A lower bound from overlapping impurity models for a 12-site piece of the triangular lattice in the Hubbard model

The sites, with one orbital each, lie on a triangular grid:

       1   2   3
 4   5       6   7   8
   9  10          11  12

The 17 nearest-neighbour bonds are 1–2–3, 4–5, 6–7–8, 9–10, 11–12, 1–5, 2–6, 3–6, 3–7, 4–9, 5–9, 5–10, 7–11, 8–11 and 8–12. The Hamiltonian is H = −t Σ hᵢⱼ + U Σ nᵢ↑nᵢ↓, where hᵢⱼ = Σσ (c†ᵢσ cⱼσ + h.c.) hops along a bond. Here t = 1 and U = 2, so energies are in units of t.

We bound E₀, the lowest energy of this finite lattice model with eight electrons, by writing H as small impurity models plus free electrons.

Bounds are rounded outwards (lower ones down, upper ones up). Gaps and their percentages come from the printed numbers.

The one-electron levels are −3.036, −2.699, −2.073, −0.729, 0, 0.247, 1 (three times), 1.380, 1.782 and 2.128, so eight free electrons close a shell below a gap of 0.729. The best determinant found gives −14.244 and a Lanczos vector of spin 0 over 245,025 determinants gives E₀ ≤ −14.713. The difference, 0.469, serves as the correlation energy.

Let P be the spin-summed density matrix of free electrons at a temperature τ. For τ = 0.3, the best of seven tried for single sites, the chemical potential is −0.46 and the occupations, each rounded from its full value, are over 1.99 (×2), 1.99, 1.42, 0.36, 0.17, 0.02 (×3) and under 0.01 (×3). In P, site i is tied to just one other orbital, its bath fᵢ ∝ Σ Pᵢⱼcⱼ over j ≠ i. Since 2n↑n↓ = (n − 1)² + (n − 1), we take from H, for each site, the two-orbital piece (nᵢ − 1)² − vΣσ(c†ᵢσfᵢσ + h.c.) + a(nᵢ − 1) + b(Σσ f†ᵢσfᵢσ − 1), with fᵢ normalized. What remains has no interaction, and the lowest energies of all the parts add up to a lower bound, although the fᵢ overlap. A piece's lowest energy is taken over all electron numbers. Below, fᵢ is row i of 100P, rounded and without its smallest entries, for the first of the equivalent sites; v, a and b are tuned; and the slack is the piece's mean in the symmetry-averaged trial state less its bound.

sites | fᵢ ∝ | v | a | b | energy ≥ | slack
1 | 58c₂ + 41c₅ − 20c₇ + 12c₁₂ − 5c₉ | 0.37 | 0.7 | 0.24 | −0.4281 | 0.089
2 | 58c₁ + 44c₃ + 44c₆ + 12c₅ − 12c₉ − 10c₈ − 10c₁₁ − 8c₄ − 8c₁₀ + 6c₇ − 3c₁₂ | 0.39 | 0.84 | 0.25 | −0.4861 | 0.098
3, 6 | 63c₆ + 44c₂ + 44c₇ − 16c₁₂ − 5c₅ − 3c₈ − 3c₁₁ | 0.5 | 1.18 | 0.3 | −0.7586 | 0.033
4, 10 | 49c₉ + 44c₅ + 20c₁₀ − 8c₂ + 4c₇ | 0.09 | 0.97 | −0.01 | −0.1219 | 0.046
5 | 54c₉ + 44c₄ + 44c₁₀ + 41c₁ + 12c₂ − 6c₇ − 5c₃ − 5c₆ + 4c₁₂ | 0.61 | 0.72 | −0.17 | −0.9581 | 0.050
7 | 44c₃ + 44c₆ + 38c₈ + 38c₁₁ − 20c₁ + 12c₁₂ + 6c₂ − 6c₅ + 6c₉ + 4c₄ + 4c₁₀ | 0.33 | 0.64 | −0.14 | −0.4324 | 0.083
8, 11 | 63c₁₁ + 54c₁₂ + 38c₇ − 10c₂ − 3c₃ − 3c₆ | 0.76 | 1.03 | −0.1 | −1.3125 | 0.024
9 | 54c₅ + 49c₄ + 49c₁₀ − 12c₂ + 6c₇ − 5c₁ − 4c₁₂ | 0.49 | 0.85 | −0.09 | −0.7620 | 0.044
12 | 54c₈ + 54c₁₁ − 16c₃ − 16c₆ + 12c₁ + 12c₇ + 4c₅ − 4c₉ − 3c₂ | 0.23 | 0.9 | 0.06 | −0.2867 | 0.068

The 12 pieces add up to at least −7.7394. H's one-body matrix less theirs has eigenvalues e = −2.9099, −2.2355, −1.4972, −1.0249, −1.0246, −1.0218, −1.0210, −1.0199, −0.5911, −0.1357, 0.3775 and 0.5642, and the remainder is Σ e(n − 1) over those orbitals, plus (U/2)(8 − 12) = −4. With 8 electrons Σ e(n − 1) is at least −3.796, so E₀ ≥ −4 − 3.796 − 7.7394 = −15.5354. The 12 pieces' slacks add up to 0.638, which is 78% of the 0.8224 between this and the upper bound. The pieces take so much hopping that the gap at the Fermi level shrinks from 0.729 to almost nothing in the remainder.

With P unrounded, τ sets how far the baths reach. A piece can also be a bond with its baths (orthogonalized to it and each other), any one-body terms and tuned shares of U. Each bound is found and verified in about 0.2 s for sites and 1.1 s for bonds, and gaps are shares of the correlation energy.

τ | neighbours' share of Σ Pᵢⱼ², i ≠ j | E₀ ≥ from 12 sites | gap | E₀ ≥ from 17 bonds | gap
0.1 | 88% | −15.559 | 180% | −14.969 | 55%
0.2 | 92% | −15.526 | 173% | −14.993 | 60%
0.3 | 94% | −15.526 | 173% | −15.010 | 63%
0.5 | 97% | −15.616 | 193% | −14.994 | 60%
0.7 | 98% | −15.701 | 211% | −14.978 | 57%
1 | 99% | −15.779 | 227% | −14.987 | 58%
2 | 99% | −15.906 | 254% | −15.032 | 68%

At τ = 0.1, the 22 connected triples with their baths (up to six orbitals, 39 s) give E₀ ≥ −14.778, a gap of 14%. Without baths, the bounds and gaps are −17.059 (500%) for sites, −16.357 (351%) for bonds, −15.789 (229%) for triples and −15.239 (112%) for connected sets of four. At best, −14.778 ≤ E₀ ≤ −14.713. At other U, the best of those temperatures give:

U | best determinant | E₀ ≤ | τ | E₀ ≥ from sites | gap | τ | E₀ ≥ from bonds | gap
0.5 | −16.3602 | −16.3906 | 0.1 | −16.4567 | 217% | 0.1 | −16.4086 | 59%
1 | −15.651 | −15.772 | 0.1 | −16.027 | 211% | 0.1 | −15.839 | 55%
4 | −11.986 | −13.182 | 0.5 | −14.939 | 147% | 1 | −13.851 | 56%
8 | −8.908 | −11.653 | 2 | −14.267 | 95% | 1 | −12.703 | 38%